Two bosons in a one-dimensional trap with a point barrier

Two identical bosons A of mass 1 move on a continuous line, each in a harmonic trap with ħ = ω = 1, at whose centre sits a fixed point barrier B. Pairs repel by gδ(x − x′), with g(AA) = 1 and g(AB) = 0.5. E is the lowest level of odd parity.

Bounds are rounded outwards (lower ones down, upper ones up). Gaps come from the printed numbers.

In mass-scaled coordinates this is a plane oscillator, where a pair of reduced mass μ makes a δ line of strength γ = g√μ: 1√(1/2) = 0.70711 for AA and 0.5√1 = 0.50000 for AB. Each ordering fills a wedge of angle φ, with cos²φ = (1/2) × 1/1² = 1/2 (45.00°) for AAB and φ = 90° for ABA. Free levels are 2, 4, 4, 6, 6, 6, 8, 8, …, and hard cores on all three pairs give 1 + 180°/45.00° in AAB, so 2 ≤ E ≤ 5.

In the free state with (1, 0) quanta along and across AA, √π V = 0.70711 + 2 × 0.50000 × 1/2 ≈ 1.207, so first order estimates 2 + 1.207/√π = 2.681.

Weinstein weakens each line by letting it act on only n Hermite modes. With G their free resolvent, each negative eigenvalue of 1/γ + G(ε) is a level lifted above ε. Take ε = 2.57 and the mode x exp(−x²/2), which leaves 1.07 for the motion across. On one line G = Γ(−0.285)/2Γ(0.215) = −0.5260. Between lines whose directions differ by θ, √π G = Σⱼ C(2j, j) 4⁻ʲ cos²ʲ⁻¹θ (cos²θ − 2j sin²θ)/(2j + 2 − ε):
AA and AB, θ = 45.00°: √(1/2) × [−1/0.57 − (1/4)/1.43 − (9/32)/3.43 − (25/128)/5.43 − (245/2048)/7.43 + …], so the whole series gives G = −0.8286
AB and the other AB, θ = 180° − 90.00°: G = 0 at a right angle.
On AA and the normalized sum of the AB modes (whose coupling to AA gains √2), 1/γ + G = [[1.4142 − 0.5260, −1.1718], [−1.1718, 2.0000 − 0.5260 + 0]], with eigenvalues −0.027 and 2.39. Of one free level under 2.57, none can stay, so E ≥ 2.57. At 2.62, [[0.977, −1.097], [−1.097, 1.563]] lifts zero of one, too few.

Rayleigh–Ritz with polynomials in each wedge's polar coordinates gives upper bounds. Gaps are relative to the shift from 2, about 0.584.
n | trial functions | lower | upper | gap | time
1 | 4 | 2.577 | 2.632 | 9.4% | 60 ms
2 | 12 | 2.58334 | 2.58428 | 0.16% | 70 ms
4 | 40 | 2.583911 | 2.583994 | 0.014% | 70 ms
8 | 84 | 2.583981 | 2.583994 | 0.0022% | 90 ms
16 | 180 | 2.5839914 | 2.5839935 | 0.00036% | 0.23 s
32 | 288 | 2.58399308 | 2.58399342 | 5.8×10⁻⁵% | 0.51 s
So 2.58399308 ≤ E ≤ 2.58399342. Eight modes give 2.233 without AA (whose trial ⟨V⟩ is 0.267) and 2.306 without AB (whose trial ⟨V⟩ is 0.230).

The same methods enclose the other low levels of this symmetry.
level | free | bounds (lower at n = 8) | all cores hard
second | 4 | [4.327308, 4.327309] | 1 + 360°/90.00° ≈ 5.000 in ABA
third | 4 | [4.518010, 4.518046] | 3 + 180°/45.00° ≈ 7.000 in AAB
fourth | 6 | [6.262649, 6.262650] | 3 + 360°/90.00° ≈ 7.000 in ABA
fifth | 6 | [6.392680, 6.392682] | 5 + 180°/45.00° ≈ 9.000 in AAB
sixth | 6 | [6.473959, 6.474034] | 1 + 360°/45.00° ≈ 9.000 in AAB

Scaling all couplings:
g(AA), g(AB) | lower at n = 16 | upper
0.1, 0.05 | 2.0670362 | 2.0670363
0.5, 0.25 | 2.3149394 | 2.3149399
2, 1 | 3.0122000 | 3.0122068
10, 5 | 4.2673345 | 4.2673413